Consistent marginals for the spin-½ compass–Heisenberg two-leg ladder with a field along x

Each cell n ∈ ℤ has spins aₙ and bₙ of length ½ (ħ = 1), and

H = Σₙ [aₙ·aₙ₊₁ + bₙ·bₙ₊₁ + 0.5 (aˣₙaˣₙ₊₁ + bˣₙbˣₙ₊₁ + aᶻₙbᶻₙ) + aₙ·bₙ − 0.75 (aˣₙ + bˣₙ)].

Bound the ground-state energy per cell, e, by requiring a cluster's density matrix to look translation invariant.

Gaps and percentages come from the printed, rounded numbers, unless stated otherwise.

On the consecutive sites a₁, b₁, a₂, b₂, a₃ (written a₁…a₃), sharing each term equally among its copies gives

K = (1/2) (a₁·a₂ + a₂·a₃ + bˣ₁bˣ₂ + a₁·b₁ + a₂·b₂) + b₁·b₂ + (1/4) (aˣ₁aˣ₂ + aˣ₂aˣ₃ + aᶻ₁bᶻ₁ + aᶻ₂bᶻ₂) − (1/4) (aˣ₁ + aˣ₂ + aˣ₃) − (3/8) (bˣ₁ + bˣ₂),

whose translates add up to H. The lowest of the 32 levels of K is −1.7548. So e ≥ −1.755 (bounds are verified and rounded outwards). Averaged over translations, the true state has the same reduced density matrix (marginal) on a₁b₁a₂ and a₂b₂a₃, and minimizing ⟨K⟩ under that condition raises the bound to −1.607. To see what matters, each row below requires one more operator to have the same mean on all its copies in the cluster. Each was picked for its gain and simplicity, from up to 13 tried at that step.

operator | copies' means in the previous optimal density matrix | e ≥ | part of the full gain so far | lost if only this row is dropped (from unrounded values)
aˣₙ | 0.29, −0.22, 0.40 | −1.654 | 68% | 48%
aₙ·bₙ | −0.320, −0.261 | −1.648 | 72% | 4%
bˣₙaˣₙ₊₁ | 0.068, 0.043 | −1.643 | 76% | 12%
bᶻₙaᶻₙ₊₁ | 0.078, 0.057 | −1.639 | 78% | 9%
bʸₙaʸₙ₊₁ | 0.061, 0.032 | −1.626 | 87% | 9%
aᶻₙbˣₙaᶻₙ₊₁ | 0.006, −0.012 | −1.624 | 89% | 2%
bˣₙ | 0.028, 0.004 | −1.623 | 89% | 0.5%

The multipliers of these conditions add terms that cancel between translates. Rounded, they give the certificate

K′ = 0.5 a₁·a₂ + 0.5 a₂·a₃ + b₁·b₂ + 0.25 aˣ₁aˣ₂ + 0.25 aˣ₂aˣ₃ + 0.5 bˣ₁bˣ₂ + 0.3 a₁·b₁ + 0.7 a₂·b₂ + 0.25 aᶻ₁bᶻ₁ + 0.25 aᶻ₂bᶻ₂ − 0.14 aˣ₁ − 0.47 aˣ₂ − 0.14 aˣ₃ − 0.32 bˣ₁ − 0.43 bˣ₂ + 1.02 bˣ₁aˣ₂ − 1.02 bˣ₂aˣ₃ + 0.84 bᶻ₁aᶻ₂ − 0.84 bᶻ₂aᶻ₃ + 0.88 bʸ₁aʸ₂ − 0.88 bʸ₂aʸ₃ + 0.54 aᶻ₁bˣ₁aᶻ₂ − 0.54 aᶻ₂bˣ₂aᶻ₃.

The lowest of the 32 levels of K′ is −1.6245. So e ≥ −1.625. The last row's −1.623 uses the multipliers before rounding, and the full −1.607 uses all the conditions, in separate certificates.

Matrix-product states of bond dimension χ give e ≤ −1.218 (χ = 2), −1.343 (χ = 4), −1.357 (χ = 8) and −1.358 (χ = 16 to 32). The best product state found has −1.000, so the correlation energy is about 0.358. The table's three lower bounds impose no condition, equal means for the terms of H, and equal marginals. The gap from the third to −1.358 is given relative to the correlation energy.

best cluster tried of each length | states | no condition | terms of H | marginals | gap | time
a₁…b₂ | 16 | −1.888 | −1.888 | −1.888 | 148% | 0.02 s
a₁…a₃ | 32 | −1.755 | −1.647 | −1.607 | 70% | 0.02 s
b₁…a₄ | 64 | −1.702 | −1.488 | −1.444 | 24% | 0.05 s
a₁…a₄ | 128 | −1.588 | −1.455 | −1.416 | 16% | 0.2 s
a₁…b₄ | 256 | −1.503 | −1.428 | −1.416 | 16% | 5 s

Hence −1.416 ≤ e ≤ −1.358. The lower bound comes from the marginals on a₁…a₄, by a separate certificate that is not printed. On a₁…b₄, operators outside H close 17% of the gap left at −1.428.

uncertified mean (a selection) | optimum on 5 spins | on 8 | trial state
aₙ·aₙ₊₁ | −0.456 | −0.398 | −0.350
bₙ·bₙ₊₁ | −0.650 | −0.398 | −0.350
aˣₙaˣₙ₊₁ | −0.158 | −0.152 | −0.132
bˣₙbˣₙ₊₁ | −0.215 | −0.152 | −0.132
aₙ·bₙ | −0.236 | −0.400 | −0.439
aᶻₙbᶻₙ | −0.089 | −0.134 | −0.150
aˣₙ | 0.033 | 0.001 | 0.008
bˣₙ | 0.011 | 0.001 | 0.008

The optimum has entropy 1.06 bits on a₁…a₃ but 2.03 on a₁b₁a₂, a drop that no translation-invariant state can have. On a₁…b₄ the drop is 1.5 bits.

With coefficient g on O = aˣₙ + bˣₙ, equal marginals within a₁…a₄ and freshly optimized trial states with χ ≤ 16 give:

g | e ≥ | e ≤ | product state | gap | ⟨O⟩ at the optimum | in the trial state
−0.375 | −1.416 | −1.357 | −1.000 | 17% | 0.001 | 0.001
−0.75 | −1.416 | −1.358 | −1.000 | 16% | 0.002 | 0.023
−1.125 | −1.449 | −1.396 | −1.044 | 15% | 0.176 | 0.159
−1.5 | −1.531 | −1.474 | −1.175 | 19% | 0.248 | 0.254
−2.25 | −1.784 | −1.736 | −1.550 | 26% | 0.441 | 0.446